Lehmann's and Ritz's bounds from two functions for a hindered plane rotor

(a) A plane rotor has H = −d²/dθ² + V with V = (1/20) cos θ − (1/20) cos 2θ, on 2π-periodic functions and in units of its rotational constant. E₀ < E₁ < … are its levels among states odd in θ. Enclose E₀ and E₁ with 2 × 2 matrices.
(b) As in (a), with V = (1/20) cos θ − cos 2θ.
(c) As in (a), with V = (1/20) cos θ − 2 cos 2θ.

Bounds, including those on roots, are rounded outwards (lower ones down, upper ones up). Percentage gaps come from the rounded numbers as printed.

(a) Writing ψ = f(θ) sin θ turns H into −∇² + V on f, where ∇²f = f″ + 2f′ cot θ, with weight sin²θ, and V gains the constant 1. With c = cos θ ∈ [−1, 1] and the constant 1 included, V = −c²/10 + c/20 + 21/20.

Without V, level n is n(n + 2). Since
  V − 7/8 = −c²/10 + c/20 + 7/40 = (c + 1)(3/20 − c/10) + 1/40 ≥ 0
min–max gives E₂ ≥ 8 + 7/8 = 71/8.

Put K = H − 71/8, and take χ₁ = 1 and χ₂ = c. Then Kχ₁ = −c²/10 + c/20 − 313/40 and Kχ₂ = −c³/10 + c²/20 − 193c/40. Averaging over the normalized measure, ⟨cⁿ⁺²⟩/⟨cⁿ⟩ = (n + 1)/(n + 4) and odd moments vanish, so ⟨c²⟩ = 1/4, ⟨c⁴⟩ = 1/8 and ⟨c⁶⟩ = 5/64. Then
  A₁₁ = (χ₁, Kχ₁) = ⟨−c²/10 + c/20 − 313/40⟩ = −1/40 − 313/40 = −157/20
  A₁₂ = (χ₁, Kχ₂) = ⟨−c³/10 + c²/20 − 193c/40⟩ = 1/80
  A₂₂ = (χ₂, Kχ₂) = ⟨−c⁴/10 + c³/20 − 193c²/40⟩ = −1/80 − 193/160 = −39/32
  B₁₁ = (Kχ₁, Kχ₁) = ⟨c⁴/100 − c³/100 + 627c²/400 − 313c/400 + 97969/1600⟩ = 1/800 + 627/1600 + 97969/1600 = 49299/800
  B₁₂ = (Kχ₁, Kχ₂) = ⟨c⁵/100 − c⁴/100 + 507c³/400 − 253c²/400 + 60409c/1600⟩ = −1/800 − 253/1600 = −51/320
  B₂₂ = (Kχ₂, Kχ₂) = ⟨c⁶/100 − c⁵/100 + 387c⁴/400 − 193c³/400 + 37249c²/1600⟩ = 1/1280 + 387/3200 + 37249/6400 = 9507/1600
and the overlaps are S = [[1, 0], [0, 1/4]]. A is negative definite, with determinant 61229/6400.

Write E = 71/8 − s. Ritz's det(A + sS) = 0 is 1600s² − 20360s + 61229 = 0, with roots of at least 7.85021 and 4.874789. Lehmann's det(B + sA) = 0 is 24491600s² − 311663820s + 937306161 = 0, with roots of at most 7.850292 and 4.875045. The latter is Ritz's method for 1/K on the vectors Kχ, and gives lower bounds on E₀ and E₁, since K has no third negative level.

So 1.024708 ≤ E₀ ≤ 1.024790 and 3.999955 ≤ E₁ ≤ 4.000211, gaps of 0.0028% and 0.0086% of the numerical spacing. The uncertified numerical values are 1.0247102 and 4.0000346.

(b) With c = cos θ ∈ [−1, 1] and the constant 1 included, V = −2c² + c/20 + 2.

Without V, level n is n(n + 2). Since
  V + 1/20 = −2c² + c/20 + 41/20 = (c + 1)(41/20 − 2c) ≥ 0
min–max gives E₂ ≥ 8 − 1/20 = 159/20 > 31/4.

Put K = H − 31/4, and take χ₁ = 1 and χ₂ = c. Then Kχ₁ = −2c² + c/20 − 23/4 and Kχ₂ = −2c³ + c²/20 − 11c/4. Averaging over the normalized measure, ⟨cⁿ⁺²⟩/⟨cⁿ⟩ = (n + 1)/(n + 4) and odd moments vanish, so ⟨c²⟩ = 1/4, ⟨c⁴⟩ = 1/8 and ⟨c⁶⟩ = 5/64. Then
  A₁₁ = (χ₁, Kχ₁) = ⟨−2c² + c/20 − 23/4⟩ = −1/2 − 23/4 = −25/4
  A₁₂ = (χ₁, Kχ₂) = ⟨−2c³ + c²/20 − 11c/4⟩ = 1/80
  A₂₂ = (χ₂, Kχ₂) = ⟨−2c⁴ + c³/20 − 11c²/4⟩ = −1/4 − 11/16 = −15/16
  B₁₁ = (Kχ₁, Kχ₁) = ⟨4c⁴ − c³/5 + 9201c²/400 − 23c/40 + 529/16⟩ = 1/2 + 9201/1600 + 529/16 = 62901/1600
  B₁₂ = (Kχ₁, Kχ₂) = ⟨4c⁵ − c⁴/5 + 6801c³/400 − 17c²/40 + 253c/16⟩ = −1/40 − 17/160 = −21/160
  B₂₂ = (Kχ₂, Kχ₂) = ⟨4c⁶ − c⁵/5 + 4401c⁴/400 − 11c³/40 + 121c²/16⟩ = 5/16 + 4401/3200 + 121/64 = 11451/3200
and the overlaps are S = [[1, 0], [0, 1/4]]. A is negative definite, with determinant 37499/6400.

Write E = 31/4 − s. Ritz's det(A + sS) = 0 is 1600s² − 16000s + 37499 = 0, with roots of at least 6.25 and 3.749. Lehmann's det(B + sA) = 0 is 29999200s² − 303196200s + 720191151 = 0, with roots of at most 6.291 and 3.817.

So 1.459 ≤ E₀ ≤ 1.500 and 3.933 ≤ E₁ ≤ 4.001, gaps of 1.6% and 2.7% of the numerical spacing. The uncertified numerical values are 1.4665 and 3.9794.

(c) With c = cos θ ∈ [−1, 1] and the constant 1 included, V = −4c² + c/20 + 3.

Without V, level n is n(n + 2). Since
  V + 21/20 = −4c² + c/20 + 81/20 = (c + 1)(81/20 − 4c) ≥ 0
min–max gives E₂ ≥ 8 − 21/20 = 139/20 > 27/4.

Put K = H − 27/4, and take χ₁ = 1 and χ₂ = c. Then Kχ₁ = −4c² + c/20 − 15/4 and Kχ₂ = −4c³ + c²/20 − 3c/4. Averaging over the normalized measure, ⟨cⁿ⁺²⟩/⟨cⁿ⟩ = (n + 1)/(n + 4) and odd moments vanish, so ⟨c²⟩ = 1/4, ⟨c⁴⟩ = 1/8 and ⟨c⁶⟩ = 5/64. Then
  A₁₁ = (χ₁, Kχ₁) = ⟨−4c² + c/20 − 15/4⟩ = −1 − 15/4 = −19/4
  A₁₂ = (χ₁, Kχ₂) = ⟨−4c³ + c²/20 − 3c/4⟩ = 1/80
  A₂₂ = (χ₂, Kχ₂) = ⟨−4c⁴ + c³/20 − 3c²/4⟩ = −1/2 − 3/16 = −11/16
  B₁₁ = (Kχ₁, Kχ₁) = ⟨16c⁴ − 2c³/5 + 12001c²/400 − 3c/8 + 225/16⟩ = 2 + 12001/1600 + 225/16 = 37701/1600
  B₁₂ = (Kχ₁, Kχ₂) = ⟨16c⁵ − 2c⁴/5 + 7201c³/400 − 9c²/40 + 45c/16⟩ = −1/20 − 9/160 = −17/160
  B₂₂ = (Kχ₂, Kχ₂) = ⟨16c⁶ − 2c⁵/5 + 2401c⁴/400 − 3c³/40 + 9c²/16⟩ = 5/4 + 2401/3200 + 9/64 = 6851/3200
and the overlaps are S = [[1, 0], [0, 1/4]]. A is negative definite, with determinant 20899/6400.

Write E = 27/4 − s. Ritz's det(A + sS) = 0 is 1600s² − 12000s + 20899 = 0, with roots of at least 4.75 and 2.749. Lehmann's det(B + sA) = 0 is 16719200s² − 134996200s + 258231751 = 0, with roots of at most 4.961 and 3.114.

So 1.789 ≤ E₀ ≤ 2.000 and 3.636 ≤ E₁ ≤ 4.001, gaps of 10% and 18% of the numerical spacing. The uncertified numerical values are 1.8587 and 3.9173.